Order of two Bloch levels at M in a tetragonal lattice with space group P4₂mc

A particle in the infinite continuum has H = −∇² + V, with

V = −0.6 C₁ + 0.6 C₂ + 0.4 C₃
C₁ = cos x + cos y
C₂ = cos x sin z − cos y sin z
C₃ = cos 2x cos z − cos 2y cos z

The coordinates are the phases bᵢ·r of the cell's reciprocal basis, so ∇² = ∂x² + ∂y² + 0.75∂z², with energies in units of ħ²b₁²/2m. Reciprocal vectors G = (h, j, l) have integer entries, and |G|² = h² + j² + 0.75l².

At Bloch vector k = (1/2, 1/2, 0), sector A is even under (x, y, z) → (x, −y, z), and odd under (−x, y, z). Sector B is even under (−x, y, z) and (−y, −x, z + π). Bound their lowest levels, E_A and E_B, and Δ = E_B − E_A.

Bounds are rounded outwards (lower ones down, upper ones up). Percentages, and bounds on Δ for this V, come from the printed numbers.

Term by term V ≥ −(0.6×2 + 0.6×2 + 0.4×2) = −3.2, and subdividing the cell proves V ≥ v = −1.63.

Sector A has symmetrized waves of kinetic energy 0.5, 1.25, 1.25, …, of which 17 are needed.

function | kinetic energy t | mean square
f₁ = sin(x/2) cos(y/2) | 0.5 | 1/4
f₂ = sin(x/2) cos(y/2) sin z | 1.25 | 1/8
f₃ = sin(3x/2) cos(y/2) | 2.5 | 1/4
f₄ = sin(x/2) cos(3y/2) | 2.5 | 1/4
f₅ = sin(3x/2) cos(y/2) sin z | 3.25 | 1/8
f₆ = sin(3x/2) cos(y/2) cos z | 3.25 | 1/8
f₇ = sin(x/2) cos(3y/2) sin z | 3.25 | 1/8
f₈ = sin(x/2) cos(3y/2) cos z | 3.25 | 1/8
f₉ = sin(x/2) cos(y/2) cos 2z | 3.5 | 1/8
f₁₀ = sin(3x/2) cos(y/2) sin 2z | 5.5 | 1/8
f₁₁ = sin(3x/2) cos(y/2) cos 2z | 5.5 | 1/8
f₁₂ = sin(x/2) cos(3y/2) sin 2z | 5.5 | 1/8
f₁₃ = sin(x/2) cos(3y/2) cos 2z | 5.5 | 1/8
f₁₄ = sin(5x/2) cos(y/2) cos z | 7.25 | 1/8
f₁₅ = sin(x/2) cos(5y/2) cos z | 7.25 | 1/8
f₁₆ = sin(5x/2) cos(y/2) sin 2z | 9.5 | 1/8
f₁₇ = sin(x/2) cos(5y/2) sin 2z | 9.5 | 1/8

C₁f₁ = (1/2) f₃ + (1/2) f₄
C₂f₁ = −f₂ + (1/2) f₅ − (1/2) f₇
C₃f₁ = −(1/2) f₆ − (1/2) f₈ + (1/2) f₁₄ − (1/2) f₁₅
Vf₁ = −0.6 f₂ − 0.3 f₃ − 0.3 f₄ + 0.3 f₅ − 0.2 f₆ − 0.3 f₇ − 0.2 f₈ + 0.2 f₁₄ − 0.2 f₁₅
C₁f₂ = (1/2) f₅ + (1/2) f₇
C₂f₂ = −(1/2) f₁ + (1/4) f₃ − (1/4) f₄ + (1/2) f₉ − (1/4) f₁₁ + (1/4) f₁₃
C₃f₂ = −(1/4) f₁₀ − (1/4) f₁₂ + (1/4) f₁₆ − (1/4) f₁₇
Vf₂ = −0.3 f₁ + 0.15 f₃ − 0.15 f₄ − 0.3 f₅ − 0.3 f₇ + 0.3 f₉ − 0.1 f₁₀ − 0.15 f₁₁ − 0.1 f₁₂ + 0.15 f₁₃ + 0.1 f₁₆ − 0.1 f₁₇

So f₁ has energy θ = 0.5, and squared couplings (after normalization) w₂ = 0.6²/2 = 0.18, w₃ = 0.3² = 0.09, w₄ = 0.3² = 0.09, w₅ = 0.3²/2 = 0.045, w₆ = 0.2²/2 = 0.02, w₇ = 0.3²/2 = 0.045, w₈ = 0.2²/2 = 0.02, w₁₄ = 0.2²/2 = 0.02 and w₁₅ = 0.2²/2 = 0.02. Orthogonal to f₁ and f₂, H ≥ t + v ≥ 1.25 − 1.63 = −0.38. So E = −0.39 is a lower bound if the Schur complement of H − E on f₁ and f₂ is nonnegative. Each other function lowers that by at most the product of its couplings over t + v − E, which leaves 1/4 × [[a, b], [b, c]], with
a = 0.89 − 0.18/1.26 − 0.13/2.01 − 0.04/6.01 ≥ 0.675
c = 0.82 − 0.045/1.26 − 0.09/2.01 − 0.045/2.26 − 0.0325/4.26 − 0.01/8.26 ≥ 0.71
b = −0.3
As a > 0 and ac ≥ b², E_A ≥ −0.39. From above, f₁ + u f₂ has energy (0.5 − 0.6 u + 0.625 u²)/(1 + 0.5 u²), and u = 0.64 gives E_A ≤ 0.31.

Sector B starts at t = 0.5, 2.5, 3.25, …, of which ten are needed.

function | t | mean square
g₁ = cos(x/2) cos(y/2) | 0.5 | 1/4
g₂ = cos(3x/2) cos(y/2) + cos(x/2) cos(3y/2) | 2.5 | 1/2
g₃ = cos(3x/2) cos(y/2) cos z − cos(x/2) cos(3y/2) cos z | 3.25 | 1/4
g₄ = cos(3x/2) cos(y/2) sin z − cos(x/2) cos(3y/2) sin z | 3.25 | 1/4
g₅ = cos(3x/2) cos(3y/2) | 4.5 | 1/4
g₆ = cos(5x/2) cos(y/2) + cos(x/2) cos(5y/2) | 6.5 | 1/2
g₇ = cos(5x/2) cos(y/2) cos z − cos(x/2) cos(5y/2) cos z | 7.25 | 1/4
g₈ = cos(5x/2) cos(y/2) sin z − cos(x/2) cos(5y/2) sin z | 7.25 | 1/4
g₉ = cos(5x/2) cos(3y/2) cos z − cos(3x/2) cos(5y/2) cos z | 9.25 | 1/4
g₁₀ = cos(7x/2) cos(y/2) cos z − cos(x/2) cos(7y/2) cos z | 13.25 | 1/4

C₁g₁ = g₁ + (1/2) g₂
C₂g₁ = (1/2) g₄
C₃g₁ = (1/2) g₃ + (1/2) g₇
Vg₁ = −0.6 g₁ − 0.3 g₂ + 0.2 g₃ + 0.3 g₄ + 0.2 g₇
C₁g₂ = g₁ + (1/2) g₂ + g₅ + (1/2) g₆
C₂g₂ = −(1/2) g₄ + (1/2) g₈
C₃g₂ = (1/2) g₉ + (1/2) g₁₀
Vg₂ = −0.6 g₁ − 0.3 g₂ − 0.3 g₄ − 0.6 g₅ − 0.3 g₆ + 0.3 g₈ + 0.2 g₉ + 0.2 g₁₀

Here θ = 0.5 − 0.6 = −0.1, and w₂ = 0.3²×2 = 0.18, w₃ = 0.2² = 0.04, w₄ = 0.3² = 0.09 and w₇ = 0.2² = 0.04. Keeping g₁ and g₂, with E = −0.243 below 3.25 − 1.63:
a = 0.143 − 0.13/1.863 − 0.04/5.863 ≥ 0.0663
c = 4.886 − 0.09/1.863 − 0.36/3.113 − 0.18/5.113 − 0.09/5.863 − 0.04/7.863 − 0.04/11.863 ≥ 4.663
|b| = |−0.6 + 0.09/1.863| ≤ 0.5517
As a > 0 and ac ≥ b², E_B ≥ −0.243. From above, g₁ + u g₂ has energy (−0.1 − 1.2 u + 4.4 u²)/(1 + 2 u²), and u = 0.13 gives E_B ≤ −0.175.

So far −0.553 ≤ Δ ≤ 0.215, which leaves the order open. Now let P project on a sector's n functions of least kinetic energy, listed above or not. Ritz's upper bound ignores the rest. Schur's lower bound keeps the couplings to them, but lowers V to −1.63 among them. Aronszajn's lowers W = V + 1.63 ≥ 0 to WP(PWP)⁻¹PW, and also bounds the second level, which Temple's inequality needs.

sector | n | Ritz (upper) | Schur | Aronszajn | Temple | (upper − best lower)/splitting | time
A | 1 | 0.50 | −0.59 | −0.47 | no bound | 248% | 4 ms
A | 3 | 0.31 | −0.01 | 0.05 | −0.57 | 66% | 4 ms
A | 9 | 0.191 | 0.164 | 0.166 | 0.083 | 6.4% | 5 ms
A | 20 | 0.1799 | 0.1722 | 0.1724 | 0.1305 | 1.9% | 11 ms
A | 44 | 0.17398 | 0.17378 | 0.17379 | 0.17160 | 0.049% | 11 ms
A | 107 | 0.1738113 | 0.1738095 | 0.1738095 | 0.1737737 | 0.00046% | 33 ms
B | 1 | −0.10 | −0.33 | −0.29 | −0.40 | 49% | 4 ms
B | 4 | −0.209 | −0.220 | −0.220 | −0.238 | 2.8% | 4 ms
B | 9 | −0.2098 | −0.2196 | −0.2192 | −0.2349 | 2.4% | 5 ms
B | 21 | −0.21767 | −0.21784 | −0.21784 | −0.21852 | 0.043% | 7 ms
B | 49 | −0.2178205 | −0.2178227 | −0.2178226 | −0.2178388 | 0.00054% | 10 ms

Hence −0.3916339 ≤ Δ ≤ −0.3916300, and B is lower. Among all the levels at this k (uncertified), E_A is shared by bands 2 and 3 and E_B is band 1.

First-order perturbation theory gives Δ = −0.6. Second order gives 0.5 − 0.18/0.75 − 0.18/2 − 0.13/2.75 − 0.04/6.75 ≈ 0.1168 for A, which is provably too low, by about 15% of |Δ|. For B it gives −0.1 − 0.18/2 − 0.13/2.75 − 0.04/6.75 ≈ −0.2432, which is provably too low, by about 6.5% of |Δ|.

By Hellmann–Feynman, ⟨C⟩ is a level's slope in that term's amplitude. Every term has mean 0 in f₁. The means in the converged states are uncertified, and the last column is proved.

term | mean in state A | in g₁ | in state B | Δ without the term
C₁ | 0.26 | 1 | 1.22 | [0.196, 0.197]
C₂ | −0.63 | 0 | −0.07 | [−0.578, −0.577]
C₃ | −0.10 | 0 | −0.09 | [−0.394, −0.393]

Removing C₁ reverses the order.